Lower bounds from spin-reflection positivity for a 2×8 ladder in the attractive Hubbard model

The 16 sites have one orbital each, and the 22 bonds are 1–2–…–8, 9–10–…–16, 1–9, 2–10, 3–11, 4–12, 5–13, 6–14, 7–15 and 8–16. The Hamiltonian is H = −t Σ hᵢⱼ + U Σ nᵢ↑nᵢ↓, where hᵢⱼ = Σσ (c†ᵢσ cⱼσ + h.c.) hops along a bond. Here t = 1 and U = −1, so energies are in units of t.

E(N) is the lowest energy of this finite lattice model with N electrons. We certify E(4) and its even neighbours.

Bounds are rounded outwards (lower ones down, upper ones up), unless marked ≈. Differences and percentages come from the printed numbers, and errors marked < are rounded up.

Every multiplet of 4 electrons has a state with two of each spin. Its amplitudes form a 120×120 matrix W, indexed by the up and down occupations a and b. H acts as L(W) = TW + WT + D∘W, where T is the one-body operator for two spinless fermions, ∘ multiplies entries and D(a, b) = −a·b. So D is minus a Gram matrix.

Replacing a Hermitian W by |W| can't raise that term and changes no other, so some lowest state has W₀ ⪰ 0 (Lieb). If W ≻ 0 and L(W) ⪰ eW, then E(4) tr(W₀W) = tr(W₀L(W)) ≥ e tr(W₀W). This matrix form of Barta's bound needs only 120×120 factorizations for 14,400 amplitudes. The one-electron levels are ±2.879, ±2.532, ±2, ±1.347, ±0.879, ±0.653, ±0.532 and 0 (twice). W = 1 has L(W) = 2T − 2, so the lowest two give e ≈ 2×(−5.411) − 2 = −12.822. The best determinant found gives −11.10355 and a converged Lanczos vector −11.15459. Errors below are measured from the latter, as shares of the correlation energy between the two, 0.05104.

The matrix exp(−βT) is a number-projected BCS state, and multiplying its entries by exp(−gD), a Gutzwiller factor, keeps it positive. With tr W² = 1 and δ = 10⁻⁷ added to the diagonal, the largest e and the Rayleigh quotient bracket E(4) (a dash is below −100):

β | g = 0 | g = 0.05 | g = 0.1 | g = 0.2 | g = 0.3
0.3 | [−11.84, −7.0] | [−11.86, −6.8] | [−11.89, −6.6] | [−11.94, −6.3] | [−11.99, −6.0]
0.5 | [−11.56, −8.8] | [−11.58, −8.6] | [−11.60, −8.5] | [−11.65, −8.2] | [−11.70, −7.8]
0.7 | [−14.8, −9.7] | [−11.42, −9.7] | [−11.44, −9.6] | [−11.49, −9.3] | [−11.53, −9.0]
1.5 | [–, −10.88] | [−29, −10.88] | [−12.9, −10.88] | [−11.249, −10.83] | [−11.28, −10.73]
3 | [–, −11.086] | [−40, −11.105] | [−24, −11.117] | [−16.2, −11.116] | [−14.2, −11.075]
10 | [–, −11.101] | [–, −11.121] | [–, −11.135] | [–, −11.139] | [–, −11.109]

The best lower bound here, at β = 1.5 and g = 0.2, errs by 185%, and the best upper bound, at β = 10 and g = 0.2, by 31%. The latter state's own lower bound is worse than that of W = 1. Lanczos vectors grown from W = 1 needn't be positive, so δ is tuned for their lower bounds.

steps | least eigenvalue of W | δ | E(4) ≥ | error | E(4) ≤ | error
4 | −0.05 | 0.1 | −11.64 | 951% | −9.516 | >1000%
8 | −0.02 | 0.1 | −11.34 | 363% | −11.020 | 264%
12 | −0.008 | 0.1 | −11.44 | 559% | −11.1490 | 11%
16 | −2×10⁻⁴ | 0.01 | −11.28 | 246% | −11.15448 | 0.22%
24 | −6×10⁻⁶ | 3×10⁻⁴ | −11.1579 | 6.5% | −11.15459 | <0.02%

After 57 Lanczos steps, W's eigenvalues begin 0.992, 0.069, 0.050, 0.041 and 0.040. With δ = 10⁻⁷ it proves −11.15460 ≤ E(4) ≤ −11.15459, in 0.05 s. Other sectors go the same way.

N | size of W | free electrons | E(N) ≥ | E(N) ≤ | E(N) − E(N − 2)
2 | 16 | −5.758 | −5.8665 | −5.8664 | –
4 | 120 | −10.822 | −11.1546 | −11.1545 | [−5.2882, −5.2880]
6 | 560 | −14.822 | −15.5005 | −15.5004 | [−4.3460, −4.3458]

So at N = 4 the next pair costs 0.9420 to 0.9424 more than the last, against 1.064 for free electrons.